Ground-state bootstrap of three planar rotors with cosine coupling

The angles φⱼ have period 2π, and nⱼ = −i ∂/∂φⱼ has no cut-off. H = n₁² + n₂² + n₃² + V, with
  V = 2 cos(φ₁ − φ₃) + cos(φ₁ − φ₂) + 2 cos(φ₂ + φ₃) − 2 cos 3φ₂ − 4 cos 3φ₃.
Bound the ground energy E₀ on both sides.

Bounds are rounded outwards (lower ones down, upper ones up). Gaps and growth factors come from the printed numbers.

The ground state is invariant under (φ₁, φ₂, φ₃) → (−φ₁, −φ₂, −φ₃). For an angle θ, write i[H, θ] = 2κm with [θ, m] = i, and V′ = i[m, V]. The stationarity of m sin tθ is the recursion 2κt⟨m cos tθ m⟩ = ⟨V′ sin tθ⟩ − ½κt³⟨cos tθ⟩. For instance, at t = 1:
  θ = φ₁ − φ₃: κ = 2, m = 0.5n₁ − 0.5n₃, V′ = −2 sin(φ₁ − φ₃) − 0.5 sin(φ₁ − φ₂) + sin(φ₂ + φ₃) − 6 sin 3φ₃
    ⟨m cos θ m⟩ = (−4 − 2⟨cos(φ₁ + φ₂)⟩ − 4⟨cos(φ₁ − φ₃)⟩ − ⟨cos(φ₂ − φ₃)⟩ + 12⟨cos(φ₁ + 2φ₃)⟩ + 4⟨cos(2φ₁ − 2φ₃)⟩ + ⟨cos(2φ₁ − φ₂ − φ₃)⟩ + 2⟨cos(φ₁ − φ₂ − 2φ₃)⟩ − 12⟨cos(φ₁ − 4φ₃)⟩)/16
  θ = φ₁ − φ₂: κ = 2, m = 0.5n₁ − 0.5n₂, V′ = −sin(φ₁ − φ₃) − sin(φ₁ − φ₂) + sin(φ₂ + φ₃) − 3 sin 3φ₂
    ⟨m cos θ m⟩ = −0.125 − 0.125⟨cos(φ₁ + φ₃)⟩ − 0.25⟨cos(φ₁ − φ₂)⟩ − 0.125⟨cos(φ₂ − φ₃)⟩ + 0.375⟨cos(φ₁ + 2φ₂)⟩ + 0.125⟨cos(2φ₁ − φ₂ − φ₃)⟩ + 0.125⟨cos(2φ₁ − 2φ₂)⟩ + 0.125⟨cos(φ₁ − 2φ₂ − φ₃)⟩ − 0.375⟨cos(φ₁ − 4φ₂)⟩

For a real periodic F, H is the local energy ε = (H exp F)/exp F plus a positive form in the operators ∂ⱼ − ∂ⱼF. Take
  F = −0.23 cos(φ₁ − φ₃) − 0.37 cos(φ₁ − φ₂) − 0.33 cos(φ₂ + φ₃) + 0.17 cos 3φ₂ + 0.32 cos 3φ₃
  ∂₁F = 0.23 sin(φ₁ − φ₃) + 0.37 sin(φ₁ − φ₂)
  ∂₂F = −0.37 sin(φ₁ − φ₂) + 0.33 sin(φ₂ + φ₃) − 0.51 sin 3φ₂
  ∂₃F = −0.23 sin(φ₁ − φ₃) + 0.33 sin(φ₂ + φ₃) − 0.96 sin 3φ₃
  ε = −0.88955 − 0.0759 cos(φ₁ + φ₂) − 0.1221 cos(φ₁ + φ₃) + 1.54 cos(φ₁ − φ₃) + 0.26 cos(φ₁ − φ₂) + 1.34 cos(φ₂ + φ₃) − 0.0851 cos(φ₂ − φ₃) + 0.1887 cos(φ₁ + 2φ₂) + 0.2208 cos(φ₁ + 2φ₃) − 0.47 cos 3φ₂ + 0.1683 cos(2φ₂ − φ₃) + 0.3168 cos(φ₂ − 2φ₃) − 1.12 cos 3φ₃ + 0.0529 cos(2φ₁ − 2φ₃) + 0.0851 cos(2φ₁ − φ₂ − φ₃) + 0.1369 cos(2φ₁ − 2φ₂) + 0.0759 cos(φ₁ − φ₂ − 2φ₃) + 0.1221 cos(φ₁ − 2φ₂ − φ₃) + 0.1089 cos(2φ₂ + 2φ₃) − 0.2208 cos(φ₁ − 4φ₃) − 0.1887 cos(φ₁ − 4φ₂) − 0.1683 cos(4φ₂ + φ₃) − 0.3168 cos(φ₂ + 4φ₃) + 0.13005 cos 6φ₂ + 0.4608 cos 6φ₃
A sum of squares proves ε ≥ −4.9, so E₀ ≥ −4.9.

At level L, an operator O combines products of up to L of V's exponentials, and of up to L − 1 with one nⱼ. Every state has ⟨O†O⟩ ≥ 0, and the ground state is stationary and has ⟨O†[H, O]⟩ ≥ 0 too. The least and greatest ⟨H⟩ that they allow bound E₀, by exactly checked semidefinite duals. The gap is from the lower bound to the best trial energy, relative to the energy gained from V, −E₀ ≈ 3.03.

L | operators | lower, from ⟨O†O⟩ alone | lower | upper | gap | seconds
1 | 14 | −4.89 | −4.34 | none | 0.43 | 0.1
2 | 94 | −3.25 | −3.15 | 1.66 | 0.040 | 77

Trial states give E₀ ≤ −2.90 (a product state) and E₀ ≤ −3.03 (all |nⱼ| ≤ 13). With constraints left out at level 2:

restriction | lower | distance from the best trial energy grows by
no new operator uses φ₁ − φ₃ | −3.26 | ×1.9
no new operator uses φ₁ − φ₂ | −3.24 | ×1.8
no new operator uses φ₂ + φ₃ | −3.37 | ×2.8

The constraints bound other means too. The last two columns are uncertified.

mean of | certified at level 2, with ⟨H⟩ ≤ the trial energy | an optimum of ⟨O†O⟩ ≥ 0 at level 1 | product state
cos(φ₁ − φ₂) | [−0.69, −0.37] | −0.70 | −0.57
cos(φ₁ − φ₃) | [−0.75, −0.58] | −0.73 | −0.70

The harmonic approximation min V + ½Σω, with min V ≈ −10.115 and ω ≈ 2.38, 6.26, 8.84, gives −1.375, which is provably too high.